Bounds on the magnetization curve of the mixed-spin (1, 1/2) Heisenberg antiferromagnet on the triangle-decorated square lattice, J = (1, 1/2)

Spins 1 (A sites) and 1/2 (B sites) sit on the infinite square lattice with an extra site joined to both ends of every bond. Its 2D cell has three sites (A, B1, B2), and A(1,0) is A shifted by (1,0) cells. Each cell's six bonds form two symmetry classes:
class 1, J₁ = 1: A–A(1,0), A–A(0,1) (original bonds, making a connected net)
class 2, J₂ = 1/2: A–B1, A–B1(0,1), A–B2, A–B2(1,0) (making a connected net)
H = Σ J Sᵢ·Sⱼ − h Σ Sᶻᵢ counts each bond once, with ħ = 1. Bound the ground-state energy per site e at every h ≥ 0, and the field h* at which all spins become polarized.

Decimal bounds and ranges are rounded outwards (lower ends down, upper ends up), and the cone's coefficient of sin²θ up. Gaps come from the rounded bounds.

Let c₁, c₂ be the mean of ⟨S·S⟩ over each class, and m that of ⟨Sᶻ⟩, which by site letter is m = (1/3)m(A) + (2/3)m(B). Then e = (2/3)c₁ + (2/3)c₂ − hm. A piece with total spin T has Tᶻ ≤ T, so any rising line under its levels, plotted against T, is an operator inequality in Tᶻ. Averaged over the piece's symmetry copies, it holds for these means in any state. S₁, S₂, … are a piece's spins as listed, and a sum of spins shares its letter with its quantum number.

The bond A–A(1,0) has levels −2, −1, 1 at T = 0, 1, 2, so c₁ ≥ max[−2, 2m(A) − 2, 4m(A) − 3].
The bond B1–A has levels −1, 1/2 at T = 1/2, 3/2, so c₂ ≥ max[−1, (3/2)m(A) + (3/2)m(B) − 7/4].
(a) On the triangle {B1, A, A(0,−1)}, T = S₁+S₂+S₃ gives S₁·S₂ + S₁·S₃ + S₂·S₃ = (1/2)T(T+1) − 19/8. Its lowest level for each T is −2, −1/2, 2 at T = 1/2, 3/2, 5/2, and Tᶻ averages to 2m(A) + m(B). So
  c₁ + 2c₂ ≥ max[−2, 3m(A) + (3/2)m(B) − 11/4, 5m(A) + (5/2)m(B) − 17/4].
(b) On the square {A, A(1,1), A(1,0), A(0,1)} (opposite corners first), K = S₁+S₂, L = S₃+S₄ and T = K+L give K·L = (1/2)T(T+1) − (1/2)L(L+1) − (1/2)K(K+1). Its lowest level for each T is −6, −5, −3, 0, 4 at T = 0, 1, 2, 3, 4, and Tᶻ averages to 4m(A). So
  4c₁ ≥ max[−6, 4m(A) − 6, 8m(A) − 7, 12m(A) − 9, 16m(A) − 12].
(c) On the four-arm star {A, A(1,0), A(−1,0), A(0,1), A(0,−1)}, K = S₂+S₃+S₄+S₅ and T = S₁+K give S₁·K = (1/2)T(T+1) − (1/2)K(K+1) − 1. Its lowest level for each T is −2, −3, −4, −5, −1, 4 at T = 0, 1, 2, 3, 4, 5, and Tᶻ averages to 5m(A). So
  4c₁ ≥ max[−5, 20m(A) − 17, 25m(A) − 21].

Minimizing e under these, with c₁ ≤ 1, c₂ ≤ 1/2, |m(A)| ≤ 1 and |m(B)| ≤ 1/2, gives a broken line:
h | optimal c₁, c₂ | optimal m(A), m(B) | e ≥
0 to 3 | −5/4, −3/8 | 0, 1/2 | −13/12 − (1/3)h
3 to 5 | −5/4, 0 | 1/4, 1/2 | −5/6 − (5/12)h
5 to 8 | −3/4, 1/8 | 1/2, 1/2 | −5/12 − (1/2)h
8 to 9 | 0, 3/8 | 3/4, 1/2 | 1/4 − (7/12)h
above 9 | 1, 1/2 | 1, 1/2 | 1 − (2/3)h
As e is concave in h, and its slope is at least −2/3, only the corners need proof, each by a positive combination of the inequalities:
  h = 0: e = (1/3)(c₁ + 2c₂) + (1/3)c₁ ≥ −2/3 − 5/12 = −13/12
  h = 3: e = (3/2)(−m(B)) + (1/6)(2c₁ + 4c₂ − 6m(A) − 3m(B)) + (1/3)c₁ ≥ −3/4 − 11/12 − 5/12 = −25/12
  h = 5: e = (17/6)(−m(B)) + (1/6)(2c₁ + 4c₂ − 6m(A) − 3m(B)) + (1/3)(c₁ − 2m(A)) ≥ −17/12 − 11/12 − 7/12 = −35/12
  h = 8: e = (9/2)(−m(B)) + (1/6)(2c₁ + 4c₂ − 10m(A) − 5m(B)) + (1/3)(c₁ − 3m(A)) ≥ −9/4 − 17/12 − 3/4 = −53/12
  h = 9: e = (31/6)(−m(B)) + (1/3)(c₁ − 4m(A)) + (1/6)(2c₁ + 4c₂ − 10m(A) − 5m(B)) ≥ −31/12 − 1 − 17/12 = −5

Trial states give upper bounds. In the cone state the spins have azimuth 0° at A, 105° at B1, 105° at B2, advancing by 165° and 165° per cell along the axes, and one polar angle θ. So e ≤ −0.687 sin²θ + cos²θ − (2/3)h cos θ, which is least at cos θ ≈ 0.1976 h, up to 1.
State 1 has all spins up: c₁ = 1, c₂ = 1/2 and m = 2/3, so e ≤ 1 − (2/3)h.

The pieces are added one at a time below. Gaps are relative to 0.687, the size of the trial energy at h = 0. The last column is what the inequalities allow once e is at most the trial energy, before that is rounded.
h | e ≥ from bonds | with (a) | with (b) | with (c) | e ≤ | gap | m over its saturated value
0 | −2.000 | −1.334 | −1.167 | −1.084 | −0.687 (cone) | 58% | ≤ 0.67
2 | −2.667 | −2.000 | −1.834 | −1.750 | −0.950 (cone) | 116% | ≤ 0.87
4 | −3.334 | −2.667 | −2.500 | −2.500 | −1.740 (cone) | 111% | 0.24 to 0.98
6 | −4.000 | −3.500 | −3.417 | −3.417 | −3.000 (state 1) | 61% | 0.47 to 1.00
8 | −4.834 | −4.500 | −4.417 | −4.417 | −4.333 (state 1) | 12% | 0.70 to 1.00

Above h = 9 the lower bound equals the polarized state's energy, so h* ≤ 9. The cone is lower than that state up to h = 5.061. Small tilts εu, with u = 1, 0, 0 on A, B1, B2 and reversed with each step along the first or second axis, do better. As Σ(uᵢ − uⱼ)² is 8 and 4 by class, they change a cell's energy by ε²/2 times hΣSᵢuᵢ² − ΣJSᵢSⱼ(uᵢ − uⱼ)² = h − 9, which is negative for h < 9. So h* = 9 exactly.